Mean-field theory and entanglement in the transverse-field Ising model on a graph of six sites and six bonds

Each site has a spin ½ with Pauli matrices X, Y, Z, and a string is a product of these. Is the lowest energy of a product of single-site states also a lower bound on the lowest eigenvalue E₀?
  (a) H = Z₁Z₂ + Z₂Z₃ + Z₂Z₄ − Z₂Z₅ − Z₂Z₆ − Z₅Z₆ − 2X₁ − 2X₂ − 2X₃ − 2X₄ − 2X₅ − 2X₆
  (b) H = Z₁Z₂ + Z₂Z₃ + Z₂Z₄ + Z₂Z₅ + Z₂Z₆ + Z₅Z₆ − 2X₁ − 2X₂ − 2X₃ − 2X₄ − 2X₅ − 2X₆

Bounds are rounded outwards (lower ones down, upper ones up). Percentages come from the rounded numbers as printed.

(a) Such a product, with Bloch vectors (xᵢ, yᵢ, zᵢ), has the energy E = z₁z₂ + z₂z₃ + z₂z₄ − z₂z₅ − z₂z₆ − z₅z₆ − 2x₁ − 2x₂ − 2x₃ − 2x₄ − 2x₅ − 2x₆. Each vector has length at most 1, so with one Lagrange multiplier for each site,
  L = (5/2)(x₁² + z₁²) + 3(x₂² + z₂²) + (5/2)(x₃² + z₃²) + (5/2)(x₄² + z₄²) + (5/2)(x₅² + z₅²) + (5/2)(x₆² + z₆²) ≤ 31/2,
and completing the squares gives
  2E + L + 28/3 = (1/3)(3x₂ − 2)² + (1/10)(5x₁ − 4)² + (1/10)(5x₃ − 4)² + (1/10)(5x₄ − 4)² + (1/10)(5x₅ − 4)² + (1/10)(5x₆ − 4)² + (1/10)(5z₁ + 2z₂)² + (1/10)(2z₂ + 5z₃)² + (1/10)(2z₂ + 5z₄)² + (1/10)(−2z₂ + 5z₅ − 2z₆)² + (7/5)(z₂ − z₆)² + (7/10)z₆².
So every product of single-site states, and every mixture of them, has E ≥ −(31/2 + 28/3)/2 = −149/12 ≥ −12.4167.

Now allow entanglement, and start from the state with X₁ = X₂ = X₃ = X₄ = X₅ = X₆ = 1. With c = cos θ and s = sin θ, U = exp(iθG/2) has U†PU = cP + i·sPG if P anticommutes with G. Apply U in turn for
  G = Z₅Y₆, c₁ = 24/25, s₁ = 7/25
  G = Y₂Z₆, c₂ = 24/25, s₂ = 7/25
  G = Y₂Z₅, c₃ = 24/25, s₃ = 7/25
  G = Y₁Z₂, c₄ = 24/25, s₄ = −7/25
Only products of the fixed strings have nonzero means in the starting state, so ⟨Z₁Z₂⟩ = s₄ = −7/25, ⟨Z₂Z₃⟩ = ⟨Z₂Z₄⟩ = 0, ⟨Z₂Z₅⟩ = s₁s₂c₃ + c₂s₃ = 5376/15625, ⟨Z₂Z₆⟩ = s₂c₃ + s₁c₂s₃ = 5376/15625, ⟨Z₅Z₆⟩ = s₁ = 7/25, ⟨X₁⟩ = c₄ = 24/25, ⟨X₂⟩ = c₂c₃c₄ − s₁s₂s₃c₄ = 337368/390625, ⟨X₃⟩ = ⟨X₄⟩ = 1, ⟨X₅⟩ = c₁c₃ = 576/625, ⟨X₆⟩ = c₁c₂ = 576/625. This gives ⟨H⟩ = −7/25 − 5376/15625 − 5376/15625 − 7/25 − 2·(24/25) − 2·(337368/390625) − 2 − 2 − 2·(576/625) − 2·(576/625) ≤ −12.5818. That is 1.3% deeper than the bound on products. So mean-field theory gives no lower bound, and every ground state is entangled.

On any set of mutually anticommuting strings P, Σ⟨P⟩² ≤ 1, because the operator Σ⟨P⟩P has the mean Σ⟨P⟩² and squares to that same number. These inequalities can be added with weights. The weighted sets
  1 × {Z₁Z₂, X₁}
  1 × {Z₂Z₃, X₃}
  1 × {Z₂Z₄, X₄}
  1 × {Z₂Z₅, X₂}
  1 × {Z₂Z₆, X₆}
  1 × {Z₅Z₆, X₅}
add up to ⟨Z₁Z₂⟩² + ⟨Z₂Z₃⟩² + ⟨Z₂Z₄⟩² + ⟨Z₂Z₅⟩² + ⟨Z₂Z₆⟩² + ⟨Z₅Z₆⟩² + ⟨X₁⟩² + ⟨X₂⟩² + ⟨X₃⟩² + ⟨X₄⟩² + ⟨X₅⟩² + ⟨X₆⟩² ≤ 6. By Cauchy–Schwarz, with each squared coupling divided by its coefficient in that sum,
  ⟨H⟩² ≤ 6·(1 + 1 + 1 + 1 + 1 + 1 + 4 + 4 + 4 + 4 + 4 + 4) = 180,
so all states have ⟨H⟩ ≥ −6√5 ≥ −13.4165.

Hence −13.4165 ≤ E₀ ≤ −12.5818, a gap of 6.6% of the trial energy's depth below the spectrum's mean (at 0). Numerically (uncertified) E₀ ≈ −12.8794, so the lower bound has 64% of the slack.

(b) Here E = z₁z₂ + z₂z₃ + z₂z₄ + z₂z₅ + z₂z₆ + z₅z₆ − 2x₁ − 2x₂ − 2x₃ − 2x₄ − 2x₅ − 2x₆. With
  L = (5/2)(x₁² + z₁²) + (5/2)(x₂² + z₂²) + (5/2)(x₃² + z₃²) + (5/2)(x₄² + z₄²) + (5/2)(x₅² + z₅²) + (5/2)(x₆² + z₆²) ≤ 15,
we have
  2E + L + 48/5 = (1/10)(5x₁ − 4)² + (1/10)(5x₂ − 4)² + (1/10)(5x₃ − 4)² + (1/10)(5x₄ − 4)² + (1/10)(5x₅ − 4)² + (1/10)(5x₆ − 4)² + (1/10)(5z₁ + 2z₂)² + (1/10)(2z₂ + 5z₃)² + (1/10)(2z₂ + 5z₄)² + (1/10)(2z₂ + 5z₅ + 2z₆)² + (1/10)(3z₂ + 2z₆)² + (17/10)z₆².
So every product of single-site states has E ≥ −(15 + 48/5)/2 = −123/10 = −12.3.

Now allow entanglement, and start from the state with X₁ = X₂ = X₃ = X₄ = X₅ = X₆ = 1. Apply U in turn for
  G = Y₂Z₅, c₁ = 24/25, s₁ = −7/25
  G = Z₂Y₄, c₂ = 24/25, s₂ = −7/25
  G = Z₂Y₃, c₃ = 24/25, s₃ = −7/25
  G = Y₁Z₂, c₄ = 24/25, s₄ = −7/25
Then ⟨Z₁Z₂⟩ = s₄ = −7/25, ⟨Z₂Z₃⟩ = s₃ = −7/25, ⟨Z₂Z₄⟩ = s₂ = −7/25, ⟨Z₂Z₅⟩ = s₁ = −7/25, ⟨Z₂Z₆⟩ = ⟨Z₅Z₆⟩ = 0, ⟨X₁⟩ = c₄ = 24/25, ⟨X₂⟩ = c₁c₂c₃c₄ = 331776/390625, ⟨X₃⟩ = c₃ = 24/25, ⟨X₄⟩ = c₂ = 24/25, ⟨X₅⟩ = c₁ = 24/25, ⟨X₆⟩ = 1. This gives ⟨H⟩ = −7/25 − 7/25 − 7/25 − 7/25 − 2·(24/25) − 2·(331776/390625) − 2·(24/25) − 2·(24/25) − 2·(24/25) − 2 ≤ −12.4986. That is 1.6% deeper than the bound on products, so the ground state is entangled.

The weighted sets
  1 × {Z₁Z₂, X₁}
  1 × {Z₂Z₃, X₃}
  1 × {Z₂Z₄, X₄}
  1 × {Z₂Z₅, X₂}
  1 × {Z₂Z₆, X₆}
  1 × {Z₅Z₆, X₅}
add up to ⟨Z₁Z₂⟩² + ⟨Z₂Z₃⟩² + ⟨Z₂Z₄⟩² + ⟨Z₂Z₅⟩² + ⟨Z₂Z₆⟩² + ⟨Z₅Z₆⟩² + ⟨X₁⟩² + ⟨X₂⟩² + ⟨X₃⟩² + ⟨X₄⟩² + ⟨X₅⟩² + ⟨X₆⟩² ≤ 6. By Cauchy–Schwarz,
  ⟨H⟩² ≤ 6·(1 + 1 + 1 + 1 + 1 + 1 + 4 + 4 + 4 + 4 + 4 + 4) = 180,
so all states have ⟨H⟩ ≥ −6√5 ≥ −13.4165.

Hence −13.4165 ≤ E₀ ≤ −12.4986, a gap of 7.3% of the trial energy's depth below the spectrum's mean (at 0). Numerically E₀ ≈ −12.6845, so the lower bound has 80% of the slack.